Exactly solvable pieces for the spin-2 Heisenberg model on a five-coordinated hexagonal net, J = (1/2, 1/3, −1)

Spins 2 sit on an infinite five-coordinated hexagonal net. Its 3D cell has six sites (A1 to A6), and A5(−1,−1,0) is A5 shifted by (−1,−1,0) cells. Each cell's 15 bonds form three symmetry classes:
class 1, J₁ = 1/2: A1–A3, A2–A6, A4–A5 (making dimers)
class 2, J₂ = 1/3: A1–A2, A1–A5(−1,−1,0), A2–A4(0,−1,−1), A3–A4, A3–A6(−1,0,0), A5–A6(0,0,1) (making chains)
class 3, J₃ = −1: A1–A2(0,0,1), A1–A5(−1,−1,−1), A2–A4(0,−1,0), A3–A4(0,0,−1), A3–A6(−1,0,1), A5–A6 (making chains)
H = Σ J Sᵢ·Sⱼ counts each bond once, with ħ = 1. Bound the ground-state energy per site, e.

Decimal bounds are rounded outwards (lower ones down, upper ones up). Gaps and percentages come from the printed numbers.

Let cₖ be the mean of ⟨S·S⟩ over class k. The classes have 1/2, 1 and 1 bonds per site, so e = (1/4)c₁ + (1/3)c₂ − c₃. An operator inequality on a small piece, averaged over its symmetry copies, constrains c₁, c₂ and c₃ in any state. Minimizing e under such constraints gives a lower bound. A piece's sites are numbered as listed, and a sum of spins shares its letter with its quantum number.

Single bonds allow −6 ≤ c₁, c₂, c₃ ≤ 4, so e ≥ −15/2, with the optimum c = (−6, −6, 4).

Stars.
(a) On the two-arm star {A1, A2, A3}, K = S₂+S₃ and T = S₁+K give S₁·K = (1/2)T(T+1) − (1/2)K(K+1) − 3, with minimum −10 at (K, T) = (4, 2) (next −8 at (3, 1), then −7 at (4, 3)). Its bonds 1–3 (class 1) and 1–2 (class 2) give c₁ + c₂ ≥ −10, which the last optimum's −12 violates.
(b) On the three-arm star {A1, A2, A3, A5(−1,−1,0)}, K = S₂+S₃+S₄ and T = S₁+K give S₁·K = (1/2)T(T+1) − (1/2)K(K+1) − 3, with minimum −14 at (K, T) = (6, 4) (next −12 at (5, 3), then −10 at (4, 2)). Its bonds 1–3 (class 1) and 1–2, 1–4 (class 2) give c₁ + 2c₂ ≥ −14, which the last optimum's −18 violates.
By c₃ ≤ 4, (a) and (b), e = (−c₃) + (1/6)(c₁ + c₂) + (1/12)(c₁ + 2c₂) ≥ −4 − 5/3 − 7/6 = −41/6, now at c = (−6, −4, 4).

Complete multipartite pieces gain nothing, as c = (−6, −4, 4) still satisfies the one inequality kept for these pieces: 2c₂ + 2c₃ ≥ −20, from equal weights on the square {A1, A1(0,0,1), A2(0,0,1), A5(−1,−1,0)} (opposite corners first).

Trial states give upper bounds.
Point the spins in a plane, with A1 at 0°, A2 at 170°, A3 at 230°, A4 at 60°, A5 at 290°, A6 at 300°, and turn them by 240°, 240° and 180° per cell along the three axes. Then c₁ = 4cos 130°, c₂ = 4cos 170° and c₃ = 4cos 10°, so e ≤ −5.8950.
Put A2 and A4 down and A1, A3, A5 and A6 up, reversing with each step along the first or third axis. Then 2 of 3, 6 of 6 and 0 of 6 bonds are antiparallel, so c = (−4/3, −4, 4) and e ≤ −17/3 < −5.6666.
On each antiparallel bond, with i up and j down, now apply exp(−2iθ SˣᵢSʸⱼ), and write s = sin θ, u = cos θ. These gates commute, and a partner of spin S shortens a site's mean spin by u^(2S). Summing 2S over a site's partners gives m = 8 (A1, A3) and 12 (A2, A4, A5, A6). With g = uᵐ⁻¹, a gated bond's ⟨S·S⟩ is multiplied by gᵢgⱼ + s(gᵢ + gⱼ), and any other's by u^(2S) for each partner that its ends don't share:
  c₁ = (4/3)u¹⁶ − (8/3)u²² − (16/3)su¹¹
  c₂ = −(8/3)u¹⁸ − (4/3)u²² − (8/3)su⁷ − (16/3)su¹¹
  c₃ = (8/3)u²⁰ + (4/3)u²⁴
At s = 0.03, c ≈ (−1.4758, −4.2043, 3.9618) and e ≤ −5.7321.

Each row keeps the pieces above it, except in the last column. Gaps run from the exact fractions above to the −5.8950 of the coplanar state, relative to its magnitude.
pieces added | inequalities kept for these pieces (the strongest for each left side) | e ≥ | gap | e ≥ from these and single bonds
single bonds | 6 | −7.5000 | 27% | −7.5000
stars | 13 | −6.8334 | 16% | −6.8334
complete multipartite pieces | 1 | −6.8334 | 16% | −7.5000
Of the inequalities kept in all rows together, eleven aren't printed above, as no bound in the table needs them.

So −6.8334 ≤ e ≤ −5.8950. The coplanar state, with c ≈ (−2.5712, −3.9392, 3.9392), leaves slack 0.0608 in c₃ ≤ 4, 3.4896 in (a) and 3.5504 in (b). Multiplied by 1, 1/6 and 1/12, that is 6%, 62% and 32% of the gap of 0.9384. With e ≤ −5.8950, single bonds and the lettered inequalities force c₁ ≤ 0.420; c₂ ≤ −1.185; c₃ ≥ 3.061.

Varying J₁ alone also uses:
  2c₂ ≥ −10, from equal weights on the two-arm star {A1, A2, A5(−1,−1,0)}
The bound is then a broken line:
J₁ | optimal c | e ≥
0 to 1/3 | (−4, −5, 4) | −17/3 − 2J₁
1/3 to 2 | (−6, −4, 4) | −16/3 − 3J₁